Density-matrix bounds for doublet BeGa as its bond stretches, (5e, 8o)

The bond length is set to r = 2, 2.41, 2.9, 3.5, 4.1, 4.8 and 6 Å. At each point H is the Coulomb Hamiltonian of 5 electrons in the 8 natural orbitals of a ²B₁ CASSCF/cc-pVDZ solution, with 15 inner orbitals (8 a₁, 1 a₂, 3 b₁, 3 b₂) kept full. This finite model is defined by its integrals in double precision, and its lower bounds say nothing about the continuum.

Orbitals at 2.41 Å (C2v labels; main atomic weights):
1 (a₁): σ; Ga 4s 80%, Be 2s 15%
2 (a₁): σ; Be 2s 59%, Ga 4p 25%
3 (b₁): π; Ga 4p 79%, Be 2p 20%
4 (a₁): σ; Ga 4p 49%, Be 2p 33%
5 (b₂): π; Be 2p 58%, Ga 4p 38%
6 (b₁): π*; Be 2p 77%, Ga 4p 21%
7 (b₂): π*; Ga 4p 55%, Be 2p 39%
8 (a₁): σ*; Be 2p 54%, Ga 4p 22%, non-valence 13%

E(r) is H's lowest doublet eigenvalue, in millihartree (mEh) from −1937.757 hartree. The correlation energy will mean its depth below Φ, the high-spin determinant of these orbitals with most weight in that state. How do the lower bounds hold up along this path, and what do they prove about its shape?

Energy bounds are rounded outwards (lower ones down, upper ones up). The gaps and percentages that follow come from the printed numbers, and are rounded up where marked ≤.

⟨H⟩ is linear in the one- and two-electron density matrices (the moments), so its minimum under conditions that every state obeys is a lower bound, here certified in interval arithmetic. The minimizing moments are called the optimum. With annihilators a, occupations n = a†a and their total N, ⟨B†B⟩ ≥ 0 for any linear combination B of monomials aa (D), a†a† (Q) or a†a (G). For aaa (T1) or a†aa (T2), the three-electron terms cancel in ⟨B†B + BB†⟩ ≥ 0. With S_z = S = 1/2, the sum rules are ⟨X(N↑ − 3)⟩ = ⟨X(N↓ − 2)⟩ = ⟨XS₊⟩ = 0 for X = 1 or a†a.

Full CI gives the trial state Ψ (²B₁), which is numerically exact, so the gaps below are the lower bounds' own slack.
r | natural occupations | weight of Φ | correlation energy | E ≤
2 Å | 1.94 1.77 0.98 0.17 0.06 0.04 0.03 0.01 | 0.84 | 78.8 | −50.463
2.41 Å | 1.94 1.79 0.98 0.14 0.05 0.05 0.03 0.02 | 0.85 | 74.9 | −75.261
2.9 Å | 1.93 1.80 0.99 0.10 0.06 0.06 0.04 0.03 | 0.86 | 69.6 | −73.154
3.5 Å | 1.93 1.81 1.00 0.07 0.06 0.06 0.04 0.03 | 0.87 | 67.3 | −71.166
4.1 Å | 1.93 1.81 1.00 0.07 0.06 0.06 0.04 0.03 | 0.87 | 67.2 | −71.125
4.8 Å | 1.93 1.81 1.00 0.07 0.06 0.06 0.04 0.04 | 0.87 | 67.2 | −71.061
6 Å | 1.93 1.81 1.00 0.07 0.06 0.06 0.04 0.04 | 0.87 | 67.1 | −70.931

Lower bounds, with each gap as a share of the correlation energy:
r | DQ | DQG | DQG+T1 | DQG+T1+T2
2 Å | −285 (298%) | −65.11 (19%) | −62.38 (15%) | −51.243 (0.99%)
2.41 Å | −336 (348%) | −89.67 (19%) | −86.85 (15%) | −76.023 (1.0%)
2.9 Å | −362 (415%) | −84.67 (17%) | −82.07 (13%) | −73.638 (0.70%)
3.5 Å | −386 (468%) | −75.94 (7.1%) | −74.67 (5.2%) | −71.260 (0.14%)
4.1 Å | −407 (500%) | −72.986 (2.8%) | −72.292 (1.7%) | −71.145 (0.030%)
4.8 Å | −436 (543%) | −71.941 (1.3%) | −71.438 (0.56%) | −71.066 (0.0074%)
6 Å | −486 (619%) | −71.464 (0.79%) | −71.045 (0.17%) | −70.933 (≤ 0.0030%)
mean seconds | 0.3 | 0.5 | 1.0 | 7.5

Next is the DQG optimum, uncertified. An eigenvalue is the least value of a condition's mean square over B with coefficients of norm 1 (– if above −10⁻⁵). At 2 Å and 2.41 Å another doublet is so close that the optimum may resemble a mixture of states.
r | DQG gap | largest difference from Ψ's occupations | T1 eigenvalue | T2 eigenvalue | gap closed by T1
2 Å | 14.647 | 0.055 | −0.015 | −0.027 | 19%
2.41 Å | 14.409 | 0.076 | −0.020 | −0.031 | 20%
2.9 Å | 11.516 | 0.094 | −0.024 | −0.036 | 23%
3.5 Å | 4.774 | 0.049 | −0.015 | −0.031 | 27%
4.1 Å | 1.861 | 0.027 | −0.016 | −0.025 | 37%
4.8 Å | 0.880 | 0.018 | −0.015 | −0.031 | 57%
6 Å | 0.533 | 0.012 | −0.012 | −0.035 | 79%

At 2 Å, where the DQG gap is largest in mEh, Ψ has the leading weights |22100000⟩ 0.844, |20120000⟩ 0.068, |21010100⟩ 0.018 (digits are occupations of that point's natural orbitals, in order). The DQG optimum violates T2, for example on orbitals 1, 2 [σ]. For B = a†₁↓a₂↑a₁↑ (braces are anticommutators), {B†, B} = n₁↑(1−n₁↓)n₂↑ + (1−n₁↑)n₁↓(1−n₂↑) = n₁↓ − n₁↑n₁↓ + n₁↑n₂↑ − n₁↓n₂↑ has the mean 0.006 in Ψ, but −0.006 in that optimum. Alone, this inequality gives E ≥ −65.04, closing 0.5% of the gap.

That optimum also violates T1, for example on orbitals 1 [σ], 5 [π] and 7 [π*]. For B = a₇↑a₅↑a₁↑, {B†, B} = n₁↑n₅↑n₇↑ + (1−n₁↑)(1−n₅↑)(1−n₇↑) = 1 − n₁↑ − n₅↑ − n₇↑ + n₁↑n₅↑ + n₁↑n₇↑ + n₅↑n₇↑ has the mean 0.008 in Ψ, but −0.003 in that optimum. Alone, this inequality gains next to nothing.

At 2.41 Å, Ψ has the leading weights |22100000⟩ 0.852, |20120000⟩ 0.050, |21010100⟩ 0.018. The DQG optimum violates T2, for example on orbitals 3 [π] and 6 [π*]. Take B₁ = a†₆↓a₆↑a₃↑ and B₂ = a†₃↓a₆↑a₃↑.
rounded mean of | Ψ | DQG
{B₁†, B₁} = n₃↑n₆↑(1−n₆↓) + (1−n₃↑)(1−n₆↑)n₆↓ = n₆↓ + n₃↑n₆↑ − n₃↑n₆↓ − n₆↑n₆↓ | 0.010 | 0.001
{B₂†, B₂} = n₃↑(1−n₃↓)n₆↑ + (1−n₃↑)n₃↓(1−n₆↑) | 0.011 | −0.001
{B₁†, B₂} = −[n₃↑n₆↑ − (1−n₃↑)(1−n₆↑)]a†₃↓a₆↓ = (1 − n₃↑ − n₆↑)a†₃↓a₆↓ | 0.005 | 0.010
The last column's −0.001 for B₂ is already impossible, and the cross term makes it worse. For B = B₁ − B₂, ⟨B†B + BB†⟩ = 0.001 − 0.001 − 2×0.010 = −0.020, against 0.011 in Ψ. Alone, this 2×2 block gives E ≥ −89.54, closing 0.9% of the gap.

That optimum also violates T1, for example on orbitals 1, 2, 4 [σ], 7 [π*] and 8 [σ*]. Take B₁ = a₈↑a₇↑a₄↑ and B₂ = a₇↑a₂↑a₁↑.
rounded mean of | Ψ | DQG
{B₁†, B₁} = n₄↑n₇↑n₈↑ + (1−n₄↑)(1−n₇↑)(1−n₈↑) = 1 − n₄↑ − n₇↑ − n₈↑ + n₄↑n₇↑ + n₄↑n₈↑ + n₇↑n₈↑ | 0.9092 | 0.8603
{B₂†, B₂} = n₁↑n₂↑n₇↑ + (1−n₁↑)(1−n₂↑)(1−n₇↑) | 0.0026 | 0.0023
{B₁†, B₂} = −[n₇↑ + (1−n₇↑)]a†₄↑a†₈↑a₂↑a₁↑ = −a†₄↑a†₈↑a₂↑a₁↑ | −0.0321 | −0.0506
In the last column the cross term's size exceeds the Cauchy–Schwarz limit √(0.8603×0.0023) = 0.0445. For B = B₁ + 14B₂, ⟨B†B + BB†⟩ = 0.8603 + 196×0.0023 − 28×0.0506 = −0.1057, against 0.5200 in Ψ. Alone, this 2×2 block gains next to nothing.

At 6 Å, Ψ has the leading weights |22100000⟩ 0.870, |20120000⟩ 0.031, |20102000⟩ 0.031. The DQG optimum violates T1, for example on orbitals 1 [Ga 4sσ], 7 [Ga 4pσ] and 8 [Ga 4pπ]. For B = a₈↑a₇↑a₁↑, {B†, B} = n₁↑n₇↑n₈↑ + (1−n₁↑)(1−n₇↑)(1−n₈↑) = 1 − n₁↑ − n₇↑ − n₈↑ + n₁↑n₇↑ + n₁↑n₈↑ + n₇↑n₈↑ has the rounded mean 0.0000 in Ψ, but −0.0019 in that optimum. Alone, this inequality, the better of two tried, gives E ≥ −71.365, closing 19% of the gap.

One point's lower bound and another's upper bound enclose E(6 Å) − E(2.41 Å), which the trial energies put at 4.33.
conditions | at least | at most | width over that
DQG | −71.464 − (−75.261) = 3.797 | −70.931 − (−89.67) = 18.739 | 345%
DQG+T1 | −71.045 − (−75.261) = 4.216 | −70.931 − (−86.85) = 15.919 | 270%
DQG+T1+T2 | −70.933 − (−75.261) = 4.328 | −70.931 − (−76.023) = 5.092 | 18%
DQG+T1+T2 proves that 2.41 Å is the lowest of these points in this orbital space, whereas DQG+T1 cannot rule out 2.9 Å.